Free energy of a mixed-spin Heisenberg cluster of six sites

Quantum spins a, b, c, d of size 1/2 and e, f of size 2 have H = ΣJ S·S′ = −(a·e + a·f + b·e + b·f + c·e + c·f + d·e + d·f). With ħ and Boltzmann's constant 1, bound F = −T ln Z at T = 2.

Bounds are rounded outwards (lower ones down, upper ones up), and the gaps between them come from the printed numbers.

There are 2⁴ × 5² = 400 states. With X = S(S + 1) = 3/4 and 6, the means mₙ of Hⁿ over them are m₁ = 0, m₂ = ΣJ²XX′/3 = (8×(3/4)×6)/3 = 12 and, with no triangles, m₃ = −ΣJ³XX′/6 = −(−8×(3/4)×6)/6 = 6. Exact integer traces give the next ones as 474, 747, 28665, 87087.

Adding angular momenta, −e·(a + b + c + d) ≥ −4 and −f·(a + b + c + d) ≥ −4, so H ≥ −8. Likewise −a·(e + f) ≤ 5/2, −b·(e + f) ≤ 5/2, −c·(e + f) ≤ 5/2 and −d·(e + f) ≤ 5/2, so H ≤ 10.

Z/400 is the mean over the spectrum of φ(x) = exp(−(1/2)x), whose derivatives alternate in sign. A Gauss, Radau or Lobatto rule replaces the spectrum by a few weighted nodes with the same first K moments. It fixes none, one or both of those two ends as nodes, and the others are the roots of an orthogonal polynomial. By Hermite's remainder it overestimates Z if it has a node at −8, and otherwise underestimates it.
K = 2: Radau gives (3/19) φ(−8) + (16/19) φ(3/2) ≈ 8.621 + 0.398, so F ≥ −16.382.
   Radau gives (25/28) φ(−6/5) + (3/28) φ(10) ≈ 1.627 + 0.001, so F ≤ −12.957.
K = 3: Lobatto gives (83/843) φ(−8) + 0.8451 φ(9/34) + (56/993) φ(10) ≈ 5.376 + 0.740 + 0.0004, so F ≥ −15.605.
   Gauss, from the roots of 2x² − x − 24, gives 0.5360 φ((1 − √193)/4) + 0.4640 φ((1 + √193)/4) ≈ 2.686 + 0.072, so F ≤ −14.011.
K = 4: Radau, from the roots of 56x² − 246x − 345, gives (327/5207) φ(−8) + 0.7033 φ(−1.118) + 0.2339 φ(5.511) ≈ 3.429 + 1.230 + 0.015, so F ≥ −15.067.
   Radau, from the roots of 83x² + 231x − 669, gives 0.32275 φ(−4.5533) + 0.64436 φ(1.7702) + (327/9941) φ(10) ≈ 3.1449 + 0.2659 + 0.0002, so F ≤ −14.436.
K = 5: Lobatto, from the roots of 5590x² − 6224x − 39291, gives 0.04813 φ(−8) + 0.53002 φ(−2.1523) + 0.3998 φ(3.266) + 0.02200 φ(10) ≈ 2.628 + 1.555 + 0.078 + 0.0001, so F ≥ −14.882.
   Gauss, from the roots of 218x³ − 292x² − 8465x + 2196, gives 0.1828 φ(−5.736) + 0.6894 φ(0.2576) + 0.1278 φ(6.818) ≈ 3.218 + 0.606 + 0.004, so F ≤ −14.667.
K = 6: Radau, from the roots of x³ − 7.101x² − 13.52x + 45.57, gives 0.041395 φ(−8) + 0.3946 φ(−2.913) + 0.50075 φ(1.937) + 0.063221 φ(8.076) ≈ 2.260 + 1.693 + 0.190 + 0.001, so F ≥ −14.827.
   Radau, from the roots of x³ + 3.509526x² − 25.33494x − 29.01051, gives 0.106556 φ(−6.65966) + 0.6000 φ(−1.040) + 0.2756 φ(4.190) + 0.01788 φ(10) ≈ 2.976 + 1.009 + 0.034 + 0.0001, so F ≤ −14.765.

Twenty traces took 0.03 s. Gaps are relative to −T ln 400 − F, which is 2.82 at the last row's midpoint, and K = 11 is skipped.
K | F ≥ | F ≤ | gap
6 | −14.827 | −14.765 | 2.2%
7 | −14.807 | −14.790 | 0.60%
8 | −14.8042 | −14.8012 | 0.11%
9 | −14.80316 | −14.80253 | 0.022%
10 | −14.80302 | −14.80290 | 0.0043%
12 | −14.8029685 | −14.8029663 | 7.8×10⁻⁵%

The susceptibility has χT = tr M²e^(−H/T)/Z, with M = ΣSᶻ. The same rules bound that trace, on the spectrum weighted by M², and it is divided by the opposite bound on Z. The mean of M² over all states is ΣX/3 = 5, that of M²H is (2/9)ΣJXX′ = −8, and higher powers of H give 78, −275, 3162, −13325. With K = 12:
T | F ≥ | F ≤ | χT ≥ | χT ≤
8 | −48.670 | −48.669 | 6.142 | 6.143
4 | −25.425 | −25.424 | 7.535 | 7.536
2 | −14.803 | −14.802 | 10.409 | 10.410
1 | −10.747 | −10.746 | 13.207 | 13.217
1/2 | −9.293 | −9.283 | 13.80 | 14.16